Sum-rule bounds on the polarizability of hydrogen peroxide

Hydrogen peroxide, HOOH, is a chain H–O–O–H with dihedral angle τ (0° is cis), with its middle bond along z. It has O–H = 0.97 Å, O–O = 1.44 Å, ∠HOO = 100° and τ = 121°. Ĥ is the Coulomb Hamiltonian of 8 electrons (10 more are frozen) in 8 orbitals: 3a² 4a² 5a² 4b² of Hartree–Fock (RHF) in aug-cc-pVDZ, and the 4 virtual combinations spanning their coupled response to an electric field along y. Its rounded integrals define a finite-basis problem, not the continuum one. Energies are in Eh, with totals counted from E(RHF) = −150.802 Eh. The Fock levels are 3a −0.711 (81% on O), 4a −0.616 (99% on O), 5a −0.524 (96% on O), 4b −0.479 (98% on O), v₁ 0.318, v₂ 0.457, v₃ 0.565 and v₄ 0.667. Percentages are uncertified weights of orbitals on sets of like atoms and, below, of vectors in excitations i → a of the RHF determinant (only the largest are listed).

ψ is the lowest of 924 ¹A states (in C₂). An excited state n, at ω above it, has strength s = |⟨n|Y|ψ⟩|², where Y sums the electrons' coordinates. Bound α_yy = 2Σs/ω in atomic units, from the sums m_k = Σsωᵏ, which are expectation values in ψ, and a sharp floor under ω. Bounds are rounded outwards. Widths are taken from the printed bounds; other table entries, intermediate steps and diagnostics use unrounded values.

Y takes ψ into 923 excited ¹A states, as 27% 4b → v₂, 24% 3a → v₁ and 15% 5a → v₄. The lowest (96% 5a → v₁) has ω ≥ Δ = 0.534. Both ψ and Δ come from an untimed diagonalization, and are then verified. The sums are m₀ = 3.41985, m₁ = 2.70690, m₂ = 2.23210 and m₃ = 1.92050. Putting every ω at Δ gives Unsöld's α_yy ≤ 2m₀/Δ = 6.8397/0.534 ≈ 12.9. The mean is a₁ = m₁/m₀ = 0.79153, so by convexity α_yy ≥ 6.8397/0.79153 ≈ 8.64. With the variance b₁² = m₂/m₀ − a₁² ≈ 0.02617, the worst case is a 2×2 matrix with elements a₁, b₁ and a* that has one level at Δ. That needs a* = 0.534 + 0.02617/(0.79153 − 0.534) ≈ 0.6356, so α_yy ≤ 6.8397/(0.79153 − 0.02617/0.6356) ≈ 9.12. From m₃ the true element is a₂ ≈ 0.9259, and 6.8397/(0.79153 − 0.02617/0.9259) ≈ 8.961 is a lower bound again. In general the sums through m_2k fix k Lanczos steps, and α_yy = 2m₀/(a₁ − b₁²/(a₂ − b₂²/…)). As the derivatives of 1/ω alternate in sign, this is too low when cut off after a_k (Gauss), and too high when closed by the a* that puts a pole at Δ (Radau):
k | a_k | b_k | a* | α_yy ≥ | ≤ | width/middle
1 | 0.7915 | 0.1618 | 0.6356 | 8.64 | 9.12 | 5.4%
2 | 0.9259 | 0.4022 | 1.091 | 8.961 | 9.025 | 0.71%
3 | 1.895 | 0.5766 | 0.9478 | 8.9950 | 9.0038 | 0.098%
4 | 2.291 | 0.9912 | 1.266 | 8.9981 | 9.0001 | 0.022%

The 4 steps take 4 ms. At k = 2, Gauss puts the rounded strengths 2.366 at 0.684 and 1.054 at 1.034, and Radau 0.705 at 0.534, 2.626 at 0.839 and 0.089 at 1.436. The uncertified spectrum's main lines are 0.863 at 0.616 (69% 4a → v₁), 0.378 at 0.671 (63% 4b → v₂) and 0.949 at 0.910 (75% 5a → v₄). Radau's pole at Δ gives 29% of its bound, but the real level only 5.3% of α_yy. The upper side has 40% of the unrounded slack. The oscillator strengths sum to 2m₁ = 5.41, against 8 active electrons.

For comparison, coupled Hartree–Fock with all electrons and all of aug-cc-pVDZ gives α_yy = 10.5 (uncertified). At a frequency ν < 0.534, 2/ω becomes 1/(ω − ν) + 1/(ω + ν). At k = 4, the ν² coefficient of α_yy lies in [17.451, 17.536], and α_yy(ν) in:
ν | k = 1 | k = 2 | k = 4
0.16 | [9.00, 9.66] | [9.41, 9.53] | [9.4716, 9.4765]
0.32 | [10.3, 12.0] | [11.12, 11.58] | [11.317, 11.358]
0.48 | [13.6, 26.6] | [16.2, 23.2] | [17.7, 19.4]

Changing O–O from 1.44 Å, with new orbitals:
O–O | Δ | m₀ | a₁ | b₁ | α_yy at k = 1 | at k = 4
1.30 Å | 0.517 | 3.329 | 0.7811 | 0.162 | [8.52, 9.02] | [8.8958, 8.8977]
1.70 Å | 0.536 | 3.545 | 0.8064 | 0.182 | [8.79, 9.38] | [9.2578, 9.2600]
1.90 Å | 0.507 | 3.532 | 0.7926 | 0.194 | [8.91, 9.63] | [9.4877, 9.4901]

So α_yy rises at each step from 1.30 Å to 1.90 Å.